Bounds on the spin states of a linear trimer of e_g ions with five electrons

The cluster has six orbitals and five electrons, with model parameters in eV:
- ions A, B and C: orbitals z² and x²−y² at ε = 0; U = 2.5, J = 0.5
Each atom has Σ εᵢnᵢ + U Σ nᵢ↑nᵢ↓, plus Kanamori's (U − 5J/2)nᵢnⱼ − 2J Sᵢ·Sⱼ + J(c†ᵢ↑c†ᵢ↓cⱼ↓cⱼ↑ + h.c.) for each pair of its orbitals. The hopping −t Σσ (c†ᵢσ cⱼσ + h.c.) has t = 0.2 for A(z²)–B(z²) and B(z²)–C(z²); t = 0.1 for A(x²−y²)–B(x²−y²) and B(x²−y²)–C(x²−y²).

E(S) is this finite model's lowest energy with total spin S, measured from 2 eV, the rounded minimum without hopping. Which spin is lowest, and how much of the Hilbert space does a proof need?

Bounds are rounded outwards (lower ones down, upper ones up). Unless stated otherwise, differences and percentages come from the printed numbers.

Write n(s) for an atom with n electrons and spin s. The atomic multiplets used below are
- A, B and C: 0(0) at 0; 1(1/2) at 0; 2(1) at 1; 2(0) at 2 and 3; 3(1/2) at 5

Sort the states of spin S into classes by the multiplet on each atom, merging classes that differ by a symmetry of the bond pattern. If a state's parts have lengths xₖ, then ⟨H⟩ ≥ Σ fₖxₖ² − 2Σ τₖₗxₖxₗ, where fₖ is class k's atomic energy and τₖₗ, for l < k, is the norm of the hopping between two classes. So this comparison matrix's lowest eigenvalue bounds E(S) from below. H also conserves the parity of the electron count in each of {A(z²), B(z²), C(z²)} and {A(x²−y²), B(x²−y²), C(x²−y²)}, so each parity sector can have its own matrix, and E(S) is at least the least of their bounds. Numerically a lowest state lies in (even, odd) for S = 1/2, 3/2 and 5/2. There the matrix has 29 classes for S = 1/2, 13 classes for S = 3/2 and two classes for S = 5/2, of which the table lists the main ones.

class | A B C | f | τ to earlier rows, S = 1/2 | τ to earlier rows, S = 3/2 | τ to earlier rows, S = 5/2 | x² at the bound, S = 3/2 | true weight
1 | 2(1) 1(1/2) 2(1) | 0 | – | – | – | 0.449 | 0.477
2 | 2(1) 2(1) 1(1/2) | 0 | 0.245 to 1 | 0.265 to 1 | 0.283 to 1 | 0.488 | 0.512
3 | 2(0) 2(1) 1(1/2) | 1 | – | – | no such state | 0.002 | 0.00009
4 | 2(1) 1(1/2) 2(0) | 1 | 0.194 to 2, 0.100 to 3 | 0.194 to 2, 0.200 to 3 | no such state | 0.018 | 0.0002
5 | 2(1) 2(0) 1(1/2) | 1 | 0.224 to 1, 0.150 to 4 | 0.250 to 1, 0.150 to 4 | no such state | 0.027 | 0.005
6 | 2(0) 2(0) 1(1/2) | 2 | 0.194 to 4 | no such state | no such state | – | –
7 | 2(0) 2(1) 1(1/2) | 2 | – | – | no such state | 0.0002 | <10⁻⁵
8 | 2(1) 1(1/2) 2(0) | 2 | 0.0866 to 2, 0.112 to 5, 0.0500 to 7 | 0.0866 to 2, 0.112 to 5, 0.100 to 7 | no such state | 0.001 | 0.00005
9 | 2(1) 2(0) 1(1/2) | 2 | 0.100 to 1, 0.112 to 4, 0.100 to 8 | 0.112 to 1, 0.112 to 4, 0.100 to 8 | no such state | 0.003 | 0.0003
10 | 1(1/2) 3(1/2) 1(1/2) | 3 | 0.352 to 2, 0.194 to 3, 0.194 to 5, 0.260 to 6, 0.187 to 7, 0.166 to 9 | 0.300 to 2, 0.224 to 3, 0.224 to 5, 0.212 to 7, 0.173 to 9 | no such state | 0.006 | 0.003
11 | 2(0) 2(0) 1(1/2) | 3 | 0.173 to 4, 0.194 to 10 | no such state | no such state | – | –
12 | 3(1/2) 1(1/2) 1(1/2) | 3 | 0.274 to 2, 0.158 to 3, 0.158 to 5, 0.212 to 6, 0.158 to 7, 0.158 to 9, 0.158 to 11 | 0.224 to 2, 0.158 to 3, 0.158 to 5, 0.158 to 7, 0.158 to 9 | no such state | 0.004 | 0.002
13 | 2(1) 3(1/2) 0(0) | 4 | 0.122 to 2, 0.158 to 5, 0.141 to 9 | 0.122 to 2, 0.158 to 5, 0.141 to 9 | no such state | 0.0008 | 0.00003
14 | 3(1/2) 0(0) 2(1) | 4 | 0.141 to 1, 0.158 to 4, 0.141 to 8, 0.224 to 12 | 0.158 to 1, 0.158 to 4, 0.141 to 8, 0.224 to 12 | no such state | 0.001 | 0.0002
the rest | … | … | … | … | … | 0.00001 | <0.0001

With their entries unrounded, the whole matrices' lowest eigenvalues are at least −0.34229, −0.35395 and −0.28285. Next, keep all states below a cut in f. Alone they give an upper bound. Keeping their coupling to the rest, whose own block is replaced by floors from its comparison matrix, gives a lower bound. For S = 3/2 the cuts keep 12, 48 and 84 of 84 states. The last row is a verified diagonalization, and the others took 0.4 s in all.

method | E(1/2) | E(3/2) | E(5/2)
classes by charge alone | ≥ −0.51596 | ≥ −0.46950 | ≥ −0.28285
classes by multiplet | ≥ −0.37235 | ≥ −0.38738 | ≥ −0.28285
classes by multiplet and parity | ≥ −0.34229 | ≥ −0.35395 | ≥ −0.28285
cut at 1 eV | [−0.34228, −0.24494] | [−0.32917, −0.26457] | [−0.28285, −0.28284]
cut at 3 eV | [−0.29341, −0.25815] | [−0.28847, −0.27093] | [−0.28285, −0.28284]
cut at 6 eV | [−0.28766, −0.28761] | [−0.28777, −0.28776] | [−0.28285, −0.28284]
all states | [−0.287658, −0.287657] | [−0.287768, −0.287767] | [−0.282843, −0.282842]

For S = 3/2 the multiplet bound in the sector shown misses the last row's upper end by 0.066183 eV, or 23% of |E(3/2)|, which measures the gain from hopping. Making the true state's couplings between classes all negative accounts for 1% of the unrounded slack; that part is interference around loops of classes. The ground state is a quartet, and the doublet is 0.109 to 0.111 meV higher. Given its upper bound, the rows down to the cut at 6 eV already exclude the other spins shown.

With every hopping scaled, the bound by multiplet and parity and a numerical eigenvector give these brackets.

factor | E(1/2) | E(3/2) | E(5/2) | width/|E(3/2)|
0.25 | [−0.0668, −0.0639] | [−0.0715, −0.0676] | [−0.07072, −0.07071] | 5.8%
0.5 | [−0.146, −0.133] | [−0.154, −0.138] | [−0.14143, −0.14142] | 12%
1.5 | [−0.602, −0.461] | [−0.601, −0.448] | [−0.42427, −0.42426] | 34%
2 | [−0.932, −0.657] | [−0.888, −0.621] | [−0.56569, −0.56568] | 43%